Temple's bound for H₇⁶⁺ as a piece of the simple cubic lattice

Nuclei 1–7, each of charge 1, are fixed at (0,0,1), (0,1,0), (0,1,1), (1,1,0), (1,2,0), (1,2,1) and (2,2,1), in units of 3. An electron in ℝ³, at distances r₁, …, r₇ from them, has H = −½Δ − 1/r₁ − … − 1/r₇ in atomic units. We enclose its ground energy E from a trial function's mean ⟨H⟩ and variance σ².

Bounds are rounded outwards (lower ones down, upper ones up), and gaps come from the printed numbers. Each basis's ⟨H⟩ and Eckart's numerator are rounded up, and ρ and Eckart's denominator down.

The point group Cs makes the sites within {1,7}, {2,5} and {3,6} equivalent. The distances, which the sums use unrounded, are
site | to 1 | to 2 | to 3 | to 4 | to 5 | to 6 | to 7 | others' charge/distance, summed | ⟨H⟩ in its 1s orbital
1 | 0 | 4.24 | 3 | 5.20 | 7.35 | 6.71 | 8.49 | 1.16 | −1.66
2 | 4.24 | 0 | 3 | 3 | 4.24 | 5.20 | 7.35 | 1.47 | −1.96
3 | 3 | 3 | 0 | 4.24 | 5.20 | 4.24 | 6.71 | 1.48 | −1.97
4 | 5.20 | 3 | 4.24 | 0 | 3 | 4.24 | 5.20 | 1.52 | −2.02

The ground state has no node, so the group leaves it unchanged, and all trial functions below are invariant too. If ρ is at most the next level of that symmetry, then ⟨(H−E)(H−ρ)⟩ ≥ 0, so E ≥ ⟨H⟩ − σ²/(ρ − ⟨H⟩) once ⟨H⟩ < ρ. Birman–Schwinger with N Sturmian shells on each of the 7 sites and a bounded tail certifies these floors under the first three such levels:
N | lowest | second | third | time
2 | −4.51 | −4.51 | −4.50 | 20 ms
4 | −2.57 | −2.50 | −2.45 | 40 ms
6 | −2.27 | −2.09 | −1.97 | 0.1 s
8 | −2.23 | −2.01 | −1.86 | 0.7 s
10 | −2.210 | −1.983 | −1.828 | 2.8 s
So take ρ = −1.99.

As a first trial function u, add up
e^(−0.6rᵢ²) for i = 1,7;
7e^(−0.6rᵢ²) for i = 2,5;
e^(−0.08rᵢ²) + 6e^(−0.6rᵢ²) for i = 3,6;
e^(−0.08r₄²) + 10e^(−0.6r₄²).
With T = −½Δ and V = T − H, normalized u has ⟨T⟩ = 0.3859, ⟨V⟩ = 2.4647, ‖Tu‖² = 0.524, 2⟨Tu,Vu⟩ = 2.555 and ⟨V²⟩ = 6.762. So ⟨H⟩ is in [−2.0788, −2.0787] and σ² = ‖Hu‖² − ⟨H⟩² ≈ 0.524 − 2.555 + 6.762 − 4.321, from unrounded integrals, is at most 0.410, which gives E ≥ −2.0788 − 0.410/0.0887 ≥ −6.71.

Now give each site Gaussians with exponents 0.015×2.5ʲ, j = 0–31 for s, 1–10 for p, 1–6 for d and 2–4 for f, and keep their combinations of that symmetry; the interval integrals take 16 s. Temple uses the Ritz vector, and Lehmann's bound is Temple's maximized over the basis, which grows in j or in angular momentum, whichever gives the smaller σ². The split is the percentage of σ² within 0.15 of a site, from 0.15 to 1.5, and beyond 1.5 (uncertified).
basis | size | ⟨H⟩ | σ² ≤ | split | Temple | Lehmann | its gap/(−E)
s, j≤3 | 16 | −2.087 | 0.279 | 31/50/19 | −4.97 | −4.84 | 125%
sp, j≤3 | 49 | −2.145 | 0.204 | 38/52/10 | −3.47 | −3.32 | 53%
sp, j≤6 | 94 | −2.195 | 0.173 | 85/13/2 | −3.04 | −2.85 | 30%
sp, j≤10 | 154 | −2.197 | 0.0407 | 88/3/9 | −2.40 | −2.38 | 8.3%
sp, j≤15 | 174 | −2.1971 | 0.00857 | 44/15/41 | −2.239 | −2.236 | 1.8%
spd, j≤15 | 282 | −2.1997 | 0.00400 | 93/2/5 | −2.219 | −2.219 | 0.88%
spd, j≤20 | 302 | −2.19978 | 0.000639 | 59/11/30 | −2.2029 | −2.2027 | 0.13%
spd, j≤25 | 322 | −2.19978 | 0.000300 | 14/23/63 | −2.2013 | −2.2011 | 0.060%
spdf, j≤25 | 397 | −2.199863 | 6.31×10⁻⁵ | 63/14/23 | −2.20017 | −2.20015 | 0.013%
spdf, j≤31 | 421 | −2.199863 | 2.71×10⁻⁵ | 14/33/53 | −2.20000 | −2.19998 | 0.0053%
In the last row Temple's bound is 2.71×10⁻⁵/0.210 ≈ 0.00013 under ⟨H⟩, and beats the Sturmian floor −2.210.

Raising the top exponent from 13970 to 1.4×10⁶ divides σ² by 6.3 and lifts Temple's bound by 0.016, while the unrounded ⟨H⟩ moves by 1×10⁻⁸. A missing cusp costs variance in proportion to (charge × ψ)² at the site. The best ψ has |ψ| = 0.031 at {1,7}, |ψ| = 0.22 at {2,5}, |ψ| = 0.17 at {3,6} and |ψ| = 0.30 at {4}, which, counting every site, predicts shares of 1%, 39%, 23% and 37%; within 0.15 of the sites, the row spd, j≤15 has 1%, 39%, 24% and 36%.

Leaving out some of the 421 functions moves the two unrounded bounds as follows:
left out | ⟨H⟩ rises by | Lehmann falls by
j>10 | 9.3×10⁻⁶ | 0.15
exponents up to 0.0375 | 1.7×10⁻⁷ | 2.1×10⁻⁶
p | 0.0020 | 0.031
d | 0.0017 | 0.013
f | 8.0×10⁻⁵ | 0.00092
those on {1,7} | 0.00040 | 0.0019
those on {2,5} | 0.019 | 0.097
those on {3,6} | 0.011 | 0.010
those on {4} | 0.015 | 0.019

The second level's floor from N = 4, −2.50, is under E itself and can't serve as ρ. With ρ = −2.09 from N = 6, Temple's last gap would be 0.00025 in place of 0.00013. Ignoring symmetry, ρ couldn't exceed the first excited level, about −2.049 (uncertified), which would widen the gap at least 1.3-fold. Lehmann's method with two levels under ρ = −1.83 gives E ≥ −2.19993. Its floor for the second level of this symmetry, with the second Ritz value, puts that level in [−1.96589, −1.96569], which is [0.23397, 0.23424] above E. By Eckart's inequality, at most (⟨H⟩ − E)/(ρ − E) ≤ 6.7×10⁻⁵/0.209 ≤ 0.00033 of the last Ritz vector's squared norm lies outside the true state. Altogether −2.19993 ≤ E ≤ −2.199863.